Adsorbed layer on the centred square lattice, with V₁, W₁, W₂, ε_A and ε_B

The infinite centred square lattice consists of the integer points (x, y), of type A where x + y is even and B where it is odd, with metric R² = x² + y². Each site has an occupation n = 0 or 1, and H = Σ V nᵢnⱼ + Σ W nᵢnⱼnₖ, counting each pair once, with couplings labelled by symmetry class. A particle also costs ε_A on type A and ε_B on type B. The particles model adatoms on the top (A) and hollow (B) sites of an fcc(100) face, ignoring any lower symmetry of the substrate. W₁ acts on every image of the right triangle (0,0), (1,0), (0,1) (2 per site). W₂ acts on every image of the right triangle (0,0), (1,0), (1,1) (2 per site).

class | R² | example | pairs per site
1 | 1 | (0,0) to (1,0), A–B | 2

Bound the least energy per site E₀ at each coverage θ from 0 to 1, for (V₁, W₁, W₂, ε_A, ε_B) = (6, 1, 1, 0, 0), (4, 1, 1, 0, 2), (4, −1, 1, 0, 3), (8, 2, −1, 4, 0) and (8, −2, −1, 8, 0).

With spatial averages θ = ⟨n⟩, P = ⟨nᵢnⱼ⟩ and T = ⟨nᵢnⱼnₖ⟩, the energy per site is E = 2V₁P₁ + 2W₁T₁ + 2W₂T₂ + (1/2)ε_A θ_A + (1/2)ε_B θ_B. An inequality that holds in every state of a small cluster can be averaged over all the cluster's symmetry images. That makes it a linear constraint on these moments in any configuration, periodic or not. Below, a, b, c, … are the values on a cluster's sites, in order, and brackets give the classes of their pairs. Coexisting domains of two structures attain the chord between their points (θ, E). Kanamori's method proves a chord to be E₀ by writing E minus the chord as a sum of nonnegative terms. Overall θ = (θ_A + θ_B)/2.

For (6, 1, 1, 0, 0), E = 12P₁ + 2T₁ + 2T₂. A search of periodic cells suggests these structures, with moments (θ_A, θ_B, P₁, T₁, T₂):
I: the empty lattice; (0, 0, 0, 0, 0); θ = 0, E = 0
II: vacancies on type A and particles on type B; (0, 1, 0, 0, 0); θ = 1/2, E = 0
III: vacancies only at (0,0), with periods (2,0), (0,2) (4-site √2×√2 cell); (1/2, 1, 1/2, 1/2, 0); θ = 3/4, E = 7
IV: the full lattice; (1, 1, 1, 1, 1); θ = 1, E = 16

Chord I–II is exact, as E = 12P₁ + 2T₁ + 2T₂ ≥ 0.
On the pair a (0,0), b (1,0) [types AB; in class 1], L₁ = ⟨(1−a)(1−b)⟩ = 1 − θ_A − θ_B + P₁ ≥ 0.
On the square a (0,0), b (1,0), c (0,1), d (1,1) [types ABBA], add these lines, whose means follow the arrows:
  −(a + d) → −2θ_A
  −(b + c) → −2θ_B
  abc + bcd → 2T₁
  abd + acd → 2T₂
Over 2⁴ states the least sum is −2, so L₂ = 1 − θ_A − θ_B + T₁ + T₂ ≥ 0.
Chord II–III is exact, as E − (28θ − 14) = 12L₁ + 2L₂ ≥ 0.
On (0,0), (1,0), (1,1) [types ABA; ab, bc in class 1; abc in T₂], L₃ = ⟨b(1−a)(1−c)⟩ = θ_B − 2P₁ + T₂ ≥ 0.
On (0,0), (1,0), (0,1) [types ABB; ab, ac in class 1; abc in T₁], L₄ = ⟨a(1−b)(1−c)⟩ = θ_A − 2P₁ + T₁ ≥ 0.
Chord III–IV is exact, as E − (36θ − 20) = 20L₁ + 2L₃ + 2L₄ ≥ 0.

So at chemical potential μ the ground state has θ = 1/2 for 0 < μ < 28 and θ = 3/4 for 28 < μ < 36. A linear program at fixed θ also bounds E₀, starting from the range that the one-site moments leave each term alone (Fréchet's inequalities). At the θ of II and III these already give E₀ ≥ 0 and 7, which they attain. The L add nothing there.

For (4, 1, 1, 0, 2), E = θ_B + 8P₁ + 2T₁ + 2T₂. The candidates are:
I: θ = 0, E = 0
V: particles on type A and vacancies on type B; (1, 0, 0, 0, 0); θ = 1/2, E = 0
VI: vacancies only at (1,0), with periods (2,0), (0,2) (4-site √2×√2 cell); (1, 1/2, 1/2, 0, 1/2); θ = 3/4, E = 11/2
IV: θ = 1, E = 13

Chord I–V is exact, as E = θ_B + 8P₁ + 2T₁ + 2T₂ ≥ 0.
Chord V–VI is exact, as E − (22θ − 11) = 8L₁ + 2L₂ + (1 − θ_A) ≥ 0.
Chord VI–IV is exact, as E − (30θ − 17) = 16L₁ + 2L₃ + 2L₄ + (1 − θ_A) ≥ 0.
So θ = 1/2 for 0 < μ < 22 and θ = 3/4 for 22 < μ < 30.

For (4, −1, 1, 0, 3), E = (3/2)θ_B + 8P₁ − 2T₁ + 2T₂. The candidates are:
I: θ = 0, E = 0
V: θ = 1/2, E = 0
III: θ = 3/4, E = 9/2
IV: θ = 1, E = 19/2

On the sites of L₄, ⟨ab(1−c) + ac(1−b)⟩ = 2P₁ − 2T₁, so L₅ = P₁ − T₁ ≥ 0.
Chord I–V is exact, as E = 2L₅ + (3/2)θ_B + 6P₁ + 2T₂ ≥ 0.
Chord V–III is exact, as E − (18θ − 9) = 9L₁ + (3/2)L₃ + 2L₅ + (1/2)T₂ ≥ 0.
Chord III–IV is exact, as E − (20θ − 21/2) = 10L₁ + 2L₃ + 2L₅ + (1/2)(1 − θ_B) ≥ 0.
So θ = 1/2 for 0 < μ < 18 and θ = 3/4 for 18 < μ < 20. At θ = 1/2 the linear program's bound, with Fréchet's inequalities always kept, drops from 0 to −1/4 without L₅. No other single L matters there.

For (8, 2, −1, 4, 0), E = 2θ_A + 16P₁ + 4T₁ − 2T₂. The candidates are:
I: θ = 0, E = 0
II: θ = 1/2, E = 0
VI: θ = 3/4, E = 9
IV: θ = 1, E = 20

On the sites of L₃, ⟨ab(1−c) + bc(1−a)⟩ = 2P₁ − 2T₂, so L₆ = P₁ − T₂ ≥ 0.
Chord I–II is exact, as E = 2L₆ + 2θ_A + 14P₁ + 4T₁ ≥ 0.
Chord II–VI is exact, as E − (36θ − 18) = 18L₁ + 2L₄ + 2L₆ + 2T₁ ≥ 0.
Chord VI–IV is exact, as E − (44θ − 24) = 22L₁ + 4L₄ + 2L₆ + 2(1 − θ_A) ≥ 0.
So θ = 1/2 for 0 < μ < 36 and θ = 3/4 for 36 < μ < 44.

For (8, −2, −1, 8, 0), E = 4θ_A + 16P₁ − 4T₁ − 2T₂. The candidates are:
I: θ = 0, E = 0
II: θ = 1/2, E = 0
IV: θ = 1, E = 14

Chord I–II is exact, as E = 4L₅ + 2L₆ + 4θ_A + 10P₁ ≥ 0.
Chord II–IV is exact, as E − (28θ − 14) = 10L₁ + 4L₅ + 2L₆ + 4(1 − θ_B) ≥ 0.
So θ = 1/2 for 0 < μ < 28.

The searches whose results were kept took 0.6 s.